Two-electron density-matrix bounds for singlet o-xylylene (C₈H₈), (8e, 8o)

The model geometry, chosen for the singlet, is planar C2v, with these bond lengths in Å: C1–C2, C7–C8 1.35; C2–C3, C6–C7 1.45; C2–C7 1.47; C3–C4, C5–C6 1.34; C4–C5 1.43; C1–H1, C8–H7 1.08; C1–H2, C8–H8 1.07; C3–H3, C6–H6 1.08; C4–H4, C5–H5 1.08. Angles: C3–C2–C1 119°, C7–C2–C1 124°, H1–C1–C2 121°, H2–C1–C2 123°, H3–C3–C2 117°, H4–C4–C3 121°. Dihedral: C3–C2–C1–H1 0°. H is the Coulomb Hamiltonian of 8 electrons in the 8 natural orbitals of a ¹A₁ CASSCF/6-31G solution, with 24 inner orbitals (13 a₁, 11 b₂) kept full. This finite model is defined by its integrals in double precision, and its lower bounds say nothing about the continuum.

Orbitals (C2v labels; main atomic weights):
1 (b₁): π(C–C); C2/C7 2p 35%, C3/C6 2p 28%, C4/C5 2p 26%
2 (b₁): π(C–C); C4/C5 2p 41%, C2/C7 2p 28%, C1/C8 2p 23%
3 (a₂): π(C–C); C3/C6 2p 47%, C2/C7 2p 22%, C1/C8 2p 16%
4 (a₂): mixed π; C1/C8 2p 51%, C3/C6 2p 18%
5 (b₁): mixed π; C1/C8 2p 51%, C3/C6 2p 19%, C4/C5 2p 17%
6 (b₁): π*(C–C); C3/C6 2p 46%, C1/C4/C5/C8 2p 31%
7 (a₂): π*(C–C); C4/C5 2p 42%, C2/C7 2p 27%, C1/C8 2p 22%
8 (a₂): π*(C–C); C2/C7 2p 38%, C3/C6 2p 27%, C4/C5 2p 25%

The determinant Φ with occupations |22220000⟩ lies at −307.4244 hartree. E is H's lowest singlet eigenvalue, in millihartree (mEh) from there, and −E will be called the correlation energy. How closely does each positivity condition bound E, and what does it forbid?

Energy bounds are rounded outwards (lower ones down, upper ones up). The gaps and percentages that follow come from the printed numbers, and are rounded down where marked ≥.

⟨H⟩ is linear in the one- and two-electron density matrices (the moments), so its minimum under conditions that every state obeys is a lower bound, here certified in interval arithmetic. The minimizing moments are called the optimum. With annihilators a, occupations n = a†a and their total N, ⟨B†B⟩ ≥ 0 for any linear combination B of monomials aa (D), a†a† (Q) or a†a (G). For aaa (T1) or a†aa (T2), the three-electron terms cancel in ⟨B†B + BB†⟩ ≥ 0. The moments are spin-invariant, and obey the sum rules ⟨X(N − 8)⟩ = ⟨XS_z⟩ = 0 for X = 1 or a†a. So the 8 electrons form 10 singlet and 18 triplet pairs, as do the 8 holes. The 580 distinct moments fill blocks of these sizes.
operators | A₁ | A₂ | B₁ | B₂
D, Q, spin 0 | 20 | 0 | 0 | 16
D, Q, spin 1 | 12 | 0 | 0 | 16
G, spin 0 | 32 | 0 | 0 | 32
G, spin 1 | 32 | 0 | 0 | 32
T1, spin 1/2 | 0 | 84 | 84 | 0
T1, spin 3/2 | 0 | 28 | 28 | 0
T2, spin 1/2 | 0 | 256 | 256 | 0
T2, spin 3/2 | 0 | 112 | 112 | 0

H couples Φ by V = 59 mEh to a function with occupations |22202000⟩ that lies Δ = 294 above it, so those two alone reach about Δ/2 − √(V² + Δ²/4) = −11. Full CI (900 ¹A₁ functions) gives a state Ψ with the leading weights |22220000⟩ 0.792, |22202000⟩ 0.047, |21211010⟩ 0.030, |22111100⟩ 0.025, |12211001⟩ 0.0095, |21120110⟩ 0.0091 and occupations 1.948, 1.909, 1.908, 1.793, 0.214, 0.092, 0.090, 0.047. Ψ proves E ≤ −123.565 and is numerically exact, so a lower bound's gap to that is its own slack. Among cheaper upper bounds, CISD (81 functions) gives −109.0, CISDT (289 functions) gives −110.1 and CISDTQ (611 functions) gives −122.91.

In the ladder, Pauli caps each spin orbital at one electron. An eigenvalue is the least value of a condition's mean square over B with coefficients of norm 1, and the last column has those below −10⁻⁵ of the next two conditions, at each optimum.
conditions | E ≥ | gap | gap over −E | seconds | eigenvalues
D | −2341 | 2217.435 | 1795% | 0.3 | Q −2.5, G −10
D+Pauli | −2108 | 1984.435 | 1606% | 0.3 | Q −1.0, G −6.0
DQ | −955 | 831.435 | 673% | 0.3 | G −3.0, T1 −0.50
DG | −141.71 | 18.145 | 15% | 0.4 | Q −0.021, T1 −0.029
DQG | −139.12 | 15.555 | 13% | 0.5 | T1 −0.019, T2 −0.031
DQG+T1 | −128.67 | 5.105 | 4.1% | 1.0 | T2 −0.0043
DQG+T2 | −124.169 | 0.604 | 0.49% | 6.7 | –
DQG+T1+T2 | −124.169 | 0.604 | 0.49% | 8.5 | –

D alone lets orbital 1 [π(C–C)] hold 3.39 electrons, and Pauli closes 11% of the D gap.

The D+Pauli optimum violates Q, for example on orbitals 1, 3 [π(C–C)]. For B = a†₁↑a†₃↑, B†B = (1−n₁↑)(1−n₃↑) = 1 − n₁↑ − n₃↑ + n₁↑n₃↑ has the mean 0.001 in Ψ, but −0.974 in that optimum. In all, Q closes 58% of the D+Pauli gap. Imposing this inequality alone gives E ≥ −2105, or 0.3% of the gain from Q. All of Q on these 2 orbitals gives E ≥ −1956, or 13% of that gain.

The DQ optimum violates G, for example on orbitals 2 [π(C–C)], 4 [mixed π] and 6, 8 [π*(C–C)]. Take B₁ = a†₂↑a₄↓ and B₂ = a†₆↑a₈↓.
rounded mean of | Ψ | DQ
B₁†B₁ = (1−n₂↑)n₄↓ = n₄↓ − n₂↑n₄↓ | 0.025 | −0.047
B₂†B₂ = (1−n₆↑)n₈↓ = n₈↓ − n₆↑n₈↓ | 0.017 | −0.125
B₁†B₂ = a†₄↓a₂↑a†₆↑a₈↓ = a†₄↓a†₆↑a₈↓a₂↑ | 0.004 | −1.143
The last column's −0.125 for B₂ is already impossible, and the cross term makes it worse. For B = B₁ + B₂, ⟨B†B⟩ = −0.047 − 0.125 − 2×1.143 = −2.458, against 0.050 in Ψ. In all, G closes 98% of the DQ gap. Imposing this 2×2 block alone gains next to nothing. All of G on these 4 orbitals gains next to nothing.

The DG optimum violates Q, for example on orbitals 1, 2, 3 [π(C–C)], 4, 5 [mixed π] and 6, 7, 8 [π*(C–C)]. Take B₁ = a†₄↑a†₇↑, B₂ = a†₃↑a†₈↑, B₃ = a†₂↑a†₅↑ and B₄ = a†₁↑a†₆↑.
rounded mean of | Ψ | DG
B₁†B₁ = (1−n₄↑)(1−n₇↑) = 1 − n₄↑ − n₇↑ + n₄↑n₇↑ | 0.0829 | 0.1059
B₂†B₂ = (1−n₃↑)(1−n₈↑) = 1 − n₃↑ − n₈↑ + n₃↑n₈↑ | 0.0395 | 0.0316
B₃†B₃ = (1−n₂↑)(1−n₅↑) = 1 − n₂↑ − n₅↑ + n₂↑n₅↑ | 0.0235 | 0.0128
B₄†B₄ = (1−n₁↑)(1−n₆↑) = 1 − n₁↑ − n₆↑ + n₁↑n₆↑ | 0.0186 | 0.0070
B₁†B₂ = a₇↑a₄↑a†₃↑a†₈↑ = a†₃↑a†₈↑a₇↑a₄↑ | 0.0070 | 0.0019
B₁†B₃ = a₇↑a₄↑a†₂↑a†₅↑ = a†₂↑a†₅↑a₇↑a₄↑ | −0.0229 | −0.0226
B₁†B₄ = a₇↑a₄↑a†₁↑a†₆↑ = a†₁↑a†₆↑a₇↑a₄↑ | −0.0069 | −0.0088
B₂†B₃ = a₈↑a₃↑a†₂↑a†₅↑ = a†₂↑a†₅↑a₈↑a₃↑ | 0.0067 | 0.0067
B₂†B₄ = a₈↑a₃↑a†₁↑a†₆↑ = a†₁↑a†₆↑a₈↑a₃↑ | 0.0084 | 0.0098
B₃†B₄ = a₅↑a₂↑a†₁↑a†₆↑ = a†₁↑a†₆↑a₅↑a₂↑ | −0.0075 | −0.0056
For B = B₁ − B₂ + 3B₃ + 3B₄, the last column gives ⟨B†B⟩ = 0.1059 + 0.0316 + 9×0.0128 + 9×0.0070 − 2×0.0019 − 6×0.0226 − 6×0.0088 − 6×0.0067 − 6×0.0098 − 18×0.0056 = −0.0763, against 0.0829 in Ψ. In all, Q closes 14% of the DG gap. Imposing this 4×4 block alone gives E ≥ −141.62, or 3.5% of the gain from Q.

The DQG optimum violates T1, for example on orbitals 2, 3 [π(C–C)], 4 [mixed π] and 6, 7 [π*(C–C)]. Take B₁ = a₆↑a₄↑a₃↑ and B₂ = a₇↑a₄↑a₂↑ (braces are anticommutators).
rounded mean of | Ψ | DQG
{B₁†, B₁} = n₃↑n₄↑n₆↑ + (1−n₃↑)(1−n₄↑)(1−n₆↑) = 1 − n₃↑ − n₄↑ − n₆↑ + n₃↑n₄↑ + n₃↑n₆↑ + n₄↑n₆↑ | 0.014 | 0.007
{B₂†, B₂} = n₂↑n₄↑n₇↑ + (1−n₂↑)(1−n₄↑)(1−n₇↑) | 0.014 | 0.003
{B₁†, B₂} = [n₄↑ + (1−n₄↑)]a†₃↑a†₆↑a₇↑a₂↑ = a†₃↑a†₆↑a₇↑a₂↑ | −0.007 | −0.011
In the last column the cross term's size exceeds the Cauchy–Schwarz limit √(0.007×0.003) = 0.005. For B = B₁ + B₂, ⟨B†B + BB†⟩ = 0.007 + 0.003 − 2×0.011 = −0.012, against 0.014 in Ψ. In all, T1 closes 67% of the DQG gap. Imposing this 2×2 block alone gives E ≥ −139.01, or 1.1% of the gain from T1. All of T1 on these 5 orbitals gives E ≥ −138.86, or 2.5% of that gain.

The DQG optimum violates T2, for example on orbitals 1, 2, 3 [π(C–C)] and 4 [mixed π]. Take B₁ = a†₃↓a₄↑a₁↑, B₂ = a†₁↓a₂↑a₁↑ and B₃ = a†₁↓a₄↑a₃↑.
rounded mean of | Ψ | DQG
{B₁†, B₁} = n₁↑(1−n₃↓)n₄↑ + (1−n₁↑)n₃↓(1−n₄↑) = n₃↓ − n₁↑n₃↓ + n₁↑n₄↑ − n₃↓n₄↑ | 0.0217 | 0.0183
{B₂†, B₂} = n₁↑(1−n₁↓)n₂↑ + (1−n₁↑)n₁↓(1−n₂↑) | 0.0154 | 0.0121
{B₃†, B₃} = (1−n₁↓)n₃↑n₄↑ + n₁↓(1−n₃↑)(1−n₄↑) | 0.0134 | 0.0097
{B₁†, B₂} = [n₁↑ + (1−n₁↑)]a†₁↓a†₄↑a₃↓a₂↑ = a†₁↓a†₄↑a₃↓a₂↑ | −0.0069 | −0.0044
{B₁†, B₃} = −[n₄↑ + (1−n₄↑)]a†₁↑a†₁↓a₃↓a₃↑ = −a†₁↑a†₁↓a₃↓a₃↑ | −0.0071 | −0.0123
{B₂†, B₃} = [(1−n₁↓) + n₁↓]a†₁↑a†₂↑a₄↑a₃↑ = a†₁↑a†₂↑a₄↑a₃↑ | 0.0001 | −0.0072
For B = B₁ + B₂ + B₃, the last column gives ⟨B†B + BB†⟩ = 0.0183 + 0.0121 + 0.0097 − 2×0.0044 − 2×0.0123 − 2×0.0072 = −0.0077, against 0.0227 in Ψ. In all, T2 closes 96% of the DQG gap. Imposing this 3×3 block alone gives E ≥ −139.10, or 0.1% of the gain from T2. All of T2 on these 4 orbitals gives E ≥ −138.71, or 2.7% of that gain.

T2 closes 88% of the DQG+T1 gap. Its eigenvalue −0.0043 at that optimum belongs to B = 0.29 a†₃↓a₅↓a₄↑ + 0.26 a†₂↓a₅↓a₂↑ + 0.24 a†₂↓a₇↓a₄↑ + 0.21 a†₄↓a₇↓a₂↑ + 0.21 a†₄↓a₆↓a₄↑ + …

The optima's moments, here and above, are uncertified. In this selection, n with no arrow counts both spins, and S is an orbital's spin.
rounded mean of | Ψ | DQG+T1+T2 | DQG+T1 | DQG | DQ
n₁ | 1.948 | 1.947 | 1.947 | 1.943 | 1.000
n₂ | 1.909 | 1.908 | 1.904 | 1.903 | 1.000
n₃ | 1.908 | 1.907 | 1.903 | 1.901 | 1.000
n₄ | 1.793 | 1.788 | 1.772 | 1.736 | 1.000
n₅ | 0.214 | 0.219 | 0.236 | 0.268 | 1.000
n₆ | 0.092 | 0.093 | 0.096 | 0.100 | 1.000
n₇ | 0.090 | 0.091 | 0.095 | 0.097 | 1.000
n₈ | 0.047 | 0.047 | 0.047 | 0.053 | 1.000
a†₅↑a†₅↓a₄↓a₄↑ | −0.208 | −0.212 | −0.221 | −0.256 | 0.000
a†₆↑a†₆↓a₃↓a₃↑ | −0.080 | −0.081 | −0.090 | −0.107 | 0.000
a†₇↑a†₇↓a₂↓a₂↑ | −0.070 | −0.071 | −0.074 | −0.091 | 0.000
S₅·S₆ | −0.024 | −0.024 | −0.021 | −0.024 | 0.000
S₅·S₇ | −0.024 | −0.024 | −0.020 | −0.021 | 0.839

So −124.169 ≤ E ≤ −123.565. CISD provably holds at least 109.0/139.12 ≥ 78.3% of the correlation energy by DQG, and 109.0/124.169 ≥ 87.7% by DQG+T1+T2.